Casimir bounds for Fe₈ as a doubly bridged double cubane

All 8 sites are Fe³⁺ (s = 5/2). H = Σ J Sᵢ·Sⱼ over 14 bonds (model values, cm⁻¹):
J = 50 on 1–3, 2–3, 5–7, 5–8
J = 30 on 1–2, 1–4, 2–4, 3–4, 3–6, 4–5, 5–6, 6–7, 6–8, 7–8
Bound E₀, the lowest of its 1,679,616 energies, by splitting H into solvable pieces.

Bounds are rounded outwards (lower ones down, upper ones up). Gaps, the slack and its shares come from the printed numbers.

If H is a sum of pieces, E₀ is at least the sum of their lowest eigenvalues. S(A) sums the spins on the sites A, so S(A)² = Σ s(s+1) + 2Σ Sᵢ·Sⱼ. Two such spins of sizes a and b, coupled to c (written a ⊗ b → c), have S(A)·S(B) = [c(c+1) − a(a+1) − b(b+1)]/2. Images are under the 8 symmetries generated by (7 8), (1 2) and (1 7)(2 8)(3 5)(4 6).

Minimizing each bond, E₀ ≥ −10×30×(5/2)×(5/2 + 1) − 4×50×(5/2)×(5/2 + 1) = −4375. That would need S₃·S(1,2,4,6) = −4×8.75 = −35, below its minimum −27.5.

A star is a site with some of its neighbours. A linear program shares the couplings among stars:
  25 S₃·S(1,2,4,6) ≥ −25×(5/2)×(10 + 1) = −687.5; likewise S₅·S(4,6,7,8)
  5 S₄·S(1,2,3,5) ≥ −5×(5/2)×(10 + 1) = −137.5; likewise S₆·S(3,5,7,8)
  15 S₁·S(2,3,4) ≥ −15×(5/2)×(15/2 + 1) = −318.75; likewise S₂·S(1,3,4), S₇·S(5,6,8) and S₈·S(5,6,7)
  10 S₁·S(3,4) ≥ −10×(5/2)×(5 + 1) = −150; likewise S₂·S(3,4), S₇·S(5,6) and S₈·S(5,6)
Pairs in several pieces get their full J: 2×15 = 30 on 1–2; 25 + 15 + 10 = 50 on 1–3; 15 + 10 + 5 = 30 on 1–4; 25 + 5 = 30 on 3–4, 3–6 (and pairs equivalent by symmetry). So E₀ ≥ −2×687.5 − 2×137.5 − 4×318.75 − 4×150 = −3525. No weights do better: ⟨Sᵢ·Sⱼ⟩ = −6.25 on 1–2, 3–4, 3–6, 4–5, 5–6, 7–8; −7.5 on 1–3, 1–4, 2–3, 2–4, 5–7, 5–8, 6–7, 6–8 obeys all such inequalities at this energy. But it makes S(1,2,3,4)² = 35 + 2×(−2×6.25 − 4×7.5) = −50, below its minimum 0.

Adding triangles and tetrahedra:
  15 S(1,2,3,4)² ≥ 0; likewise S(5,6,7,8)²
  10 S₃·S(1,2,6) ≥ −10×(5/2)×(15/2 + 1) = −212.5; likewise S₅·S(4,7,8)
  10 S₃·S(1,6) ≥ −10×(5/2)×(5 + 1) = −150; likewise S₃·S(2,6), S₅·S(4,7) and S₅·S(4,8)
Pairs in several pieces get their full J: 30 + 2×10 = 50 on 1–3; 3×10 = 30 on 3–6 (and pairs equivalent by symmetry). Subtract the squares' s(s+1) terms, 120×8.75 = 1050. So E₀ ≥ −2×212.5 − 4×150 − 1050 = −2075. Bicliques such as S(1,2)·S(3,4) gain nothing.

S(A)², S(B)² and S(A)·S(B) commute, so mixed pieces are solvable too, bonded or not:
  25 S(1,2)·S(3,4) + 10 S(1,2)² + 15 S(3,4)² is least at 5 ⊗ 5 → 0: 25×(−30) + 10×30 + 15×30 = 0 [2 images]
  25 S₃·S(1,2,6) + 4.15 S(1,2,6)² is least at 5/2 ⊗ 15/2 → 5: 25×(−21.25) + 4.15×63.75 = −266.6875 [2 images]
  5 S₄·S(1,2,5) + 0.85 S(1,2,5)² is least at 5/2 ⊗ 13/2 → 4: 5×(−18.75) + 0.85×48.75 = −52.3125 [2 images]
  −1.7 S₁·S₅ ≥ −1.7×(5/2)×(5/2) = −10.625; likewise S₂·S₅, S₃·S₇ and S₃·S₈
  −8.3 S₁·S₆ ≥ −8.3×(5/2)×(5/2) = −51.875; likewise S₂·S₆, S₄·S₇ and S₄·S₈
Pairs in several pieces get their full J: 20 + 8.3 + 1.7 = 30 on 1–2; 2×25 = 50 on 1–3; 25 + 5 = 30 on 1–4, 3–6; 1.7 − 1.7 = 0 on 1–5; 8.3 − 8.3 = 0 on 1–6 (and pairs equivalent by symmetry). Subtract the squares' s(s+1) terms, 130×8.75 = 1137.5. So E₀ ≥ −2×266.6875 − 2×52.3125 − 4×10.625 − 4×51.875 − 1137.5 = −2025.5.

Any state's mean energy bounds E₀ from above. A collinear state with 3, 4, 7, 8 down frustrates 1–2, 3–4, 5–6, 7–8 and gives −4×312.5 − 6×187.5 + 4×187.5 = −1625. In a coupled state Sᵢ acts as gᵢS(A) (projection theorem), with g = 1 at first. Joining A to B adds the energy K times the product S(A)·S(B), where K = Σ J gᵢgⱼ over the bonds between them:
  Align S(1,2,6) to 15/2: g = 1/3, inner bonds 30×6.25 = 187.5.
  Align S(4,7,8) to 15/2: g = 1/3, inner bonds 30×6.25 = 187.5.
  S(4,7,8) with S₅, 15/2 ⊗ 5/2 → 5: product (30 − 63.75 − 8.75)/2 = −21.25, K = 30×(1/3) + 2×50×(1/3) = 130/3, energy −5525/6; g scales by (63.75 − 21.25)/30 = 17/12 and −5/12.
  S(1,2,6) with S(4,5,7,8), 15/2 ⊗ 5 → 5/2: product (8.75 − 63.75 − 30)/2 = −42.5, K = 4×30×(1/3)×(17/36) + 30×(−5/12)×(1/3) = 265/18, energy −22525/36; g scales by (63.75 − 42.5)/8.75 = 17/7 and −10/7.
  S(1,2,4…8) with S₃, 5/2 ⊗ 5/2 → 0: product (0 − 8.75 − 8.75)/2 = −8.75, K = 2×50×(17/21) + 30×(−85/126) + 30×(17/21) = 85, energy −743.75.
So E₀ ≤ 2×187.5 − 5525/6 − 22525/36 − 743.75 = −34475/18, with S = 0.

method | certified E₀ | relative gap to −1955.2
14 bonds | ≥ −4375.0 | 124%
+ 60 stars | ≥ −3525.0 | 80%
+ 10 triangles and tetrahedra | ≥ −2075.0 | 6.1%
+ 7 bicliques | ≥ −2075.0 | 6.1%
14 pieces as above | ≥ −2025.5 | 3.6%
best mixed pieces found (<0.1 s) | ≥ −2025.1 | 3.6%
SDP, ⟨O†O⟩ ≥ 0 for O linear in the spins (10 moments, <0.1 s) | ≥ −2275.1 | 16%
SDP, O quadratic (109 moments, <0.1 s) | ≥ −1958.3 | 0.16%
collinear | ≤ −1625.0 | 17%
coupled | ≤ −1915.2 | 2.0%
matrix-product state (33 multiplets kept, S = 0, 1 s) | ≤ −1955.2 | 0

Uncertified ⟨Sᵢ·Sⱼ⟩, averaged over images, in the matrix-product state (coupled state in brackets): 6.25 (6.25) on 1–2, −7.19 (−7.08) on 1–3, −7.11 (−6.69) on 1–4, 5.89 (5.90) on 3–4, −6.52 (−7.08) on 3–6. The last split's slack, −1955.2 + 2025.5 = 70.3, divides among its pieces by how far their means in that state (from unrounded correlations) exceed their minima:
piece | mean | minimum | share with images
25 S(1,2)·S(3,4) + 10 S(1,2)² + 15 S(3,4)² | 23.8 | 0 | 68%
−8.3 S₁·S₆ | −48.24 | −51.875 | 21%
−1.7 S₁·S₅ | −9.5 | −10.625 | 6%
25 S₃·S(1,2,6) + 4.15 S(1,2,6)² | −265.4 | −266.6875 | 4%
5 S₄·S(1,2,5) + 0.85 S(1,2,5)² | −51.88 | −52.3125 | 1%